Delsarte–Yudin bounds for 112 axes on ℝP³ with the Yukawa repulsion exp(−5r)/r

N = 112 undirected axes in ℝ⁴ act as classical particles. Two at an angle θ have the distance r = sin θ. (As unit quaternions they are orientations of a rigid body, and θ is half the rotation angle.) The energy E sums exp(−5r)/r over all 6216 pairs, and E₀ is its minimum.

Bounds are rounded outwards (lower ones down, upper ones up). Gaps come from the printed bounds, and shares of the gap are rounded so that they add up.

Write exp(−5r)/r as f(t), with t = cos²θ. The zonal polynomials of ℝP³ are P₁ = (4t − 1)/3, P₂ = (16t² − 12t + 1)/5, P₃ = (64t³ − 80t² + 24t − 1)/7, P₄ = (256t⁴ − 448t³ + 240t² − 40t + 1)/9, P₅ = (1024t⁵ − 2304t⁴ + 1792t³ − 560t² + 60t − 1)/11, P₆ = (4096t⁶ − 11264t⁵ + 11520t⁴ − 5376t³ + 1120t² − 84t + 1)/13, … By the addition theorem, each structure factor S_k = 1 + (1/56) Σ_pairs P_k(t) is a sum of squares. For h = Σ c_k P_k,
E = 6272 c₀ − 56 h(1) + Σ_pairs (f − h) + 56 Σ_(k≥1) c_k S_k,
so E₀ ≥ 6272 c₀ − 56 h(1) if h ≤ f and c₁, c₂, … ≥ 0.

Where should h touch f? The uniform moments are ⟨t^j⟩ = 1/4, 1/8, 5/64, 7/128, 21/512, 33/1024, 429/16384, … If S₁ to S_m vanished, a particle's 111 partners would have Σ t^j = 112⟨t^j⟩ − 1 = 27, 13, 31/4, 41/8, 115/32, 167/64, 1979/1024, … up to j = m. Rule m, the Gauss or Radau quadrature for these sums, puts w partners at each root t of a polynomial. As f's derivatives are nonnegative, its Hermite interpolant there is an h ≤ f. Each has c_k ≥ 0, and proves E₀ ≥ 56 Σ w f. The last column is the rule's own 1 + Σ w P_(m+1)(t), which no real configuration can make negative. All entries are calculated from the unrounded t and w.
m | polynomial | t (w) | f(t) | lower bound | S_(m+1)
1 | 37t − 9 | 9/37 (111) | 0.01484 | 92 | −21
2 | t(27t − 13) | 0 (54.92), 13/27 (56.08) | 0.006738, 0.03793 | 139.8 | −14
3 | 408t² − 291t + 23 | 0.091 (79.15), 0.623 (31.85) | 0.008907, 0.07548 | 174.1 | −9.4
4 | t(92t² − 86t + 15) | 0 (35.93), 0.232 (54.71), 0.703 (20.36) | 0.006738, 0.01427, 0.1201 | 194.2 | −6.2
5 | 88t³ − 100t² + 27t − 1 | 0.044 (57.5), 0.347 (38.7), 0.745 (14.8) | 0.007700, 0.02181, 0.1586 | 203.50 | −3.1
6 | t(56t³ − 72t² + 25t − 2) | 0 (24.5), 0.114 (43.84), 0.411 (29.9), 0.760 (12.76) | 0.006738, 0.009609, 0.02809, 0.1767 | 206.08 | 1.1
At m = 7, 896t⁴ − 1064t³ + 300t² − 5t − 1 has a root outside (0, 1). Rule 6 has S₈ = 7.7, S₉ = −4.7, S₁₀ = 1.4, S₁₁ = 0.89, S₁₂ = 1.1.

For an explicit h of degree 5, round the nodes to 0.05, 0.05, 0.35, 0.35, 0.75, 0.75 (doubled where h is tangent). Calculated unrounded and shown to 6 decimals, f's divided differences are
order 0: 0.007846, 0.007846, 0.022021, 0.022021, 0.16417, 0.16417
order 1: 0.024254, 0.047252, 0.085225, 0.355371, 1.14919
order 2: 0.076658, 0.126579, 0.675365, 1.984547
order 3: 0.166403, 0.78398, 3.272954
order 4: 0.882253, 3.555677
order 5: 3.819177
h = 0.007846 + 0.024254(t − 0.05) + 0.076658(t − 0.05)² + 0.166403(t − 0.05)²(t − 0.35) + 0.882253(t − 0.05)²(t − 0.35)² + 3.819177(t − 0.05)²(t − 0.35)²(t − 0.75)
= 0.006072 + 0.051748t − 0.438207t² + 2.496846t³ − 5.03747t⁴ + 3.819177t⁵
= 0.040459 + 0.199766 P₁ + 0.269253 P₂ + 0.222657 P₃ + 0.125004 P₄ + 0.041026 P₅.
Here f − h = (t − 0.05)²(t − 0.35)²(t − 0.75)² f⁽⁶⁾(ξ)/720 ≥ 0, h(1) = 0.898165 and E₀ ≥ 203.4.

Rule 6 violates S₉ ≥ 0. Linear programs go further, with h ≤ f proved in interval arithmetic.
degree | k > 6 held at S_k ≈ 0 | nearest shells t (w) with w ≥ 0.01, uncertified | lower bound | next S_k ≤ −0.002 (k ≤ 22) | seconds
9 | 9 | 0.147 (35.78), 0.424 (27.6), 0.762 (12.48) | 206.31 | S₁₀ = −3.5 | 0.1
10 | 9, 10 | 0.224 (22.19), 0.446 (23.19), 0.764 (12.15) | 206.534 | S₁₁ = −2.0 | 0.1
11 | 9, 10, 11 | 0.294 (18.73), 0.469 (18.25), 0.766 (11.92) | 206.653 | S₁₄ = −1.8 | 0.1
14 | 9, 10, 11, 14 | 0.303 (18.39), 0.472 (17.57), 0.766 (11.9) | 206.662 | S₁₇ = −1.4 | 0.1
22 | 9, 10, 11, 14, 17, 18 | 0.307 (18.04), 0.473 (17.3), 0.766 (11.9) | 206.664 | – | 0.2

The best of 561 numerical descents has, numerically, 112 inequivalent sites, with t from 0 to 0.829. Its verified energy gives 206.664 ≤ E₀ ≤ 207.524. Random positions average 362.9, so the correlation energy (the amount that the upper bound saves) is 155.4. Relative to the correlation energy, the gap is 74% at degree 1, 44% at 2, 22% at 3, 8.6% at 4, 2.6% at 5, 0.93% at 6, 0.78% at 9, 0.64% at 10, 0.56% at 11, 0.55% at 14 and 0.55% at 22.

Of the remaining gap of 0.860, Σ (f − h) supplies 59.4% (all shares are uncertified, and from unrounded values). Here the trial's pairs are assigned to the relaxed optimum's nearest shell in t:
r | partners, relaxed | partners, trial | share of gap
0.484 | 11.9 | 12.32 | 52.0%
0.726 | 17.3 | 16.95 | 6.8%
0.832 | 18.0 | 18.09 | 0.5%
0.932 | 21.0 | 16.77 | 0.1%
0.959 | 13.4 | 17.48 | under 0.1%
0.992 | 21.2 | 16.98 | under 0.1%
1.000 | 8.10 | 12.41 | under 0.1%
The S_k supply 40.6%, with 6.9% from those that the next table leaves out. Forbidding P_k at degree 22 adds the last column to the relative gap. A 0 means zero within the solvers' tolerance.
k | c_k | relaxed S_k | trial S_k | share of gap | loss
1 | 0.214 | 0 | 7.7×10⁻⁵ | 0.1% | 100%
2 | 0.298 | 0 | 0.0015 | 2.9% | 66%
4 | 0.168 | 0 | 0.0028 | 3.1% | 18%
5 | 0.0776 | 0 | 0.012 | 6.1% | 7.6%
6 | 0.0208 | 0 | 0.065 | 8.9% | 1.5%
7 | 0 | 2.4 | 2.7 | 0% | 0
8 | 0 | 3.5 | 2.6 | 0% | 0
9 | 0.00384 | 0 | 0.23 | 5.8% | 0.29%
10 | 0.00384 | 0 | 0.27 | 6.8% | 0.22%

No slack term can exceed the gap, so a ground state has every r ≥ 0.21 (by interval bounds on the last f − h; the trial's least is 0.414) and S₁ ≤ 0.860/(56c₁) ≤ 0.072.